Ground-state bootstrap of a chain of double wells

On the whole of ℝ³, with ħ = 1, H = ½(p_x² + p_y² + p_z²) + V and
  V = −(x² + y² + z²) + (x⁴ + y⁴ + z⁴) + 0.5(x²y² + y²z²) + 0.5x.
Bound the ground energy E₀ on both sides.

Bounds, including derived ones, are rounded outwards (lower ones down, upper ones up). Widths and growth factors come from the printed numbers, and keep two significant digits.

Expanded, V = x⁴ + 0.5x²y² + y⁴ + 0.5y²z² + z⁴ − x² − y² − z² + 0.5x. The ground state is invariant under z → −z and y → −y. The partial derivatives of V are
  V_x = 4x³ + xy² − 2x + 0.5
  V_y = x²y + 4y³ + yz² − 2y
  V_z = y²z + 4z³ − 2z
Stationarity, ⟨[H, O]⟩ = 0, gives
  O = xp_x: ⟨p_x²⟩ = 4⟨x⁴⟩ + ⟨x²y²⟩ − 2⟨x²⟩ + 0.5⟨x⟩
  O = yp_y: ⟨p_y²⟩ = ⟨x²y²⟩ + 4⟨y⁴⟩ + ⟨y²z²⟩ − 2⟨y²⟩
  O = zp_z: ⟨p_z²⟩ = ⟨y²z²⟩ + 4⟨z⁴⟩ − 2⟨z²⟩
  O = p_x: 4⟨x³⟩ + ⟨xy²⟩ − 2⟨x⟩ + 0.5 = 0
So E₀ = ⟨ε⟩, with ε = 3x⁴ + 1.5x²y² + 3y⁴ + 1.5y²z² + 3z⁴ − 2x² − 2y² − 2z² + 0.75x.

Every state has ⟨O†O⟩ ≥ 0, and the ground state also has ⟨O†[H, O]⟩ ≥ 0, as O cannot lower its energy. For O = ∂_x + W, with a polynomial W, these are ⟨P⟩ ≥ 0 and ⟨N⟩ ≥ 0, where
  P = xV_x + W² − W_x, N = ½V_xx − 2WV_x + 0.5|∇W|², and likewise in the other variables.

From below:
  O = ∂_x + 0.4 + 0.8x − 0.4x² − 0.1y²: P₁ = 4.16x⁴ + 1.08x²y² + 0.01y⁴ − 0.64x³ − 0.16xy² − 1.68x² − 0.08y² + 1.94x − 0.64
  O = ∂_y + y: P₂ = x²y² + 4y⁴ + y²z² − y² − 1
  O = ∂_z + 0.9z: P₃ = y²z² + 4z⁴ − 1.19z² − 0.9
  ε − 0.5P₁ − 0.5P₂ − 0.5P₃ = 0.92x⁴ + 0.46x²y² + 0.995y⁴ + 0.5y²z² + z⁴ + 0.32x³ + 0.08xy² − 1.16x² − 1.46y² − 1.405z² − 0.22x + 1.27
This equals 0.16 + vᵀGv, where the positive pivots of G's Gaussian elimination show that it is a sum of squares:
  v = (z², y², x², x, 1), G = [1, 0.25, 0, 0, −0.7025; 0.25, 0.995, 0.23, 0.04, −0.73; 0, 0.23, 0.92, 0.16, −0.6; 0, 0.04, 0.16, 0.04, −0.11; −0.7025, −0.73, −0.6, −0.11, 1.11], pivots ≈ 1.0, 0.93, 0.86, 0.012, 0.036
Hence E₀ ≥ 0.16.

From above:
  O = ∂_x + 2.4x: N₄ = −19.2x⁴ − 4.8x²y² + 15.6x² + 0.5y² − 2.4x + 1.88
  O = ∂_y + 2.7y: N₅ = −5.4x²y² − 21.6y⁴ − 5.4y²z² + 0.5x² + 16.8y² + 0.5z² + 2.645
  O = ∂_z + 2.8z: N₆ = −5.6y²z² − 22.4z⁴ + 0.5y² + 17.2z² + 2.92
  −ε − 0.19N₄ − 0.15N₅ − 0.15N₆ + 0.16V_x = 0.648x⁴ + 0.222x²y² + 0.24y⁴ + 0.15y²z² + 0.36z⁴ + 0.64x³ + 0.16xy² − 1.039x² − 0.69y² − 0.655z² − 0.614x − 1.11195
This equals −2.18 + vᵀGv:
  v = (z², y², x², x, 1), G = [0.36, 0.075, 0, 0, −0.3275; 0.075, 0.24, 0.111, 0.08, −0.345; 0, 0.111, 0.648, 0.32, −0.61; 0, 0.08, 0.32, 0.181, −0.307; −0.3275, −0.345, −0.61, −0.307, 1.06805], pivots ≈ 0.36, 0.22, 0.59, 0.020, 0.039
Hence E₀ ≤ 2.18.

Give weight 1 to x, y and z and weight 2 to each momentum. Both conditions, for all O up to a total weight, and stationarity, for products of two such O, form a semidefinite program in the moments. Its least and greatest ⟨H⟩ bound E₀, and its duals are checked exactly. The width between the bounds is relative to the zero-point energy, E₀ − min V ≈ 2.01.

constraints | free moments | lower | upper | width | seconds
⟨V⟩ with position moments only | 13 | −0.9314 | none | — | 0.04
weight 2, without ⟨O†[H, O]⟩ ≥ 0 | 12 | 0.20 | none | — | 0.05
weight 2 (13 operators) | 17 | 0.20 | 2.04 | 0.92 | 0.08
weight 3 (32 operators) | 45 | 1.060 | 1.26 | 0.10 | 0.3
weight 4 (71 operators) | 85 | 1.08010 | 1.0864 | 0.0031 | 1
weight 5 (140 operators) | 165 | 1.08025519 | 1.080275 | 9.9×10⁻⁶ | 11

Trial states give E₀ ≤ 1.0831 (Hartree product) and E₀ ≤ 1.08025617 (24 oscillator states a variable). The bootstrap's upper bound passes the first at weight 5.

With constraints left out at weight 4, each bound's distance from the opposite end of the best interval, [1.08025519, 1.08025617], grows by the factor in brackets:

restriction | lower | upper
momenta appear in no product | 1.045 (×230) | 2.04 (×160)
no product of two momenta | 1.0791 (×7.4) | 1.0876 (×1.2)
no O above weight 2 mixes three variables | 1.08010 (×1.0) | 1.0865 (×1.0)
⟨O†O⟩ only without momenta | 0.40 (×4400) | 1.45 (×60)
⟨O†O⟩ only to weight 3 | 1.065 (×98) | 1.169 (×14)

The same constraints bound other means. The further columns are uncertified.

mean of | certified at weight 4 | a loose optimum at weight 2, without ⟨O†[H, O]⟩ ≥ 0 | Hartree product state
x | [−0.2599, −0.2548] | −0.097 | −0.25
x² | [0.4017, 0.4050] | 0.56 | 0.40
y² | [0.3376, 0.3410] | 0.48 | 0.34
z² | [0.3588, 0.3632] | 0.57 | 0.36
x²y² | [0.1296, 0.1330] | 0.27 | 0.14
y²z² | [0.1162, 0.1198] | 0.28 | 0.12
x²z² | [0.1438, 0.1487] | 0.32 | 0.15
x⁴ | [0.4000, 0.4024] | 0.34 | 0.40
p_x² | [0.7980, 0.8029] | 0.45 | 0.80

The covariance of x² and y² is in [−0.0086, −0.0026], so they are anticorrelated. O = z − 0.03y²z − 0.1z³ has zero mean, ⟨O[H, O]⟩ ≤ 0.3986 and ⟨O²⟩ ≥ 0.2902, so E₁ − E₀ ≤ 1.374 (diagonalization gives 1.351). The variance of y is at least 0.337, so the dipole sum rule makes its polarizability at least 4 × 0.337² ≥ 0.454.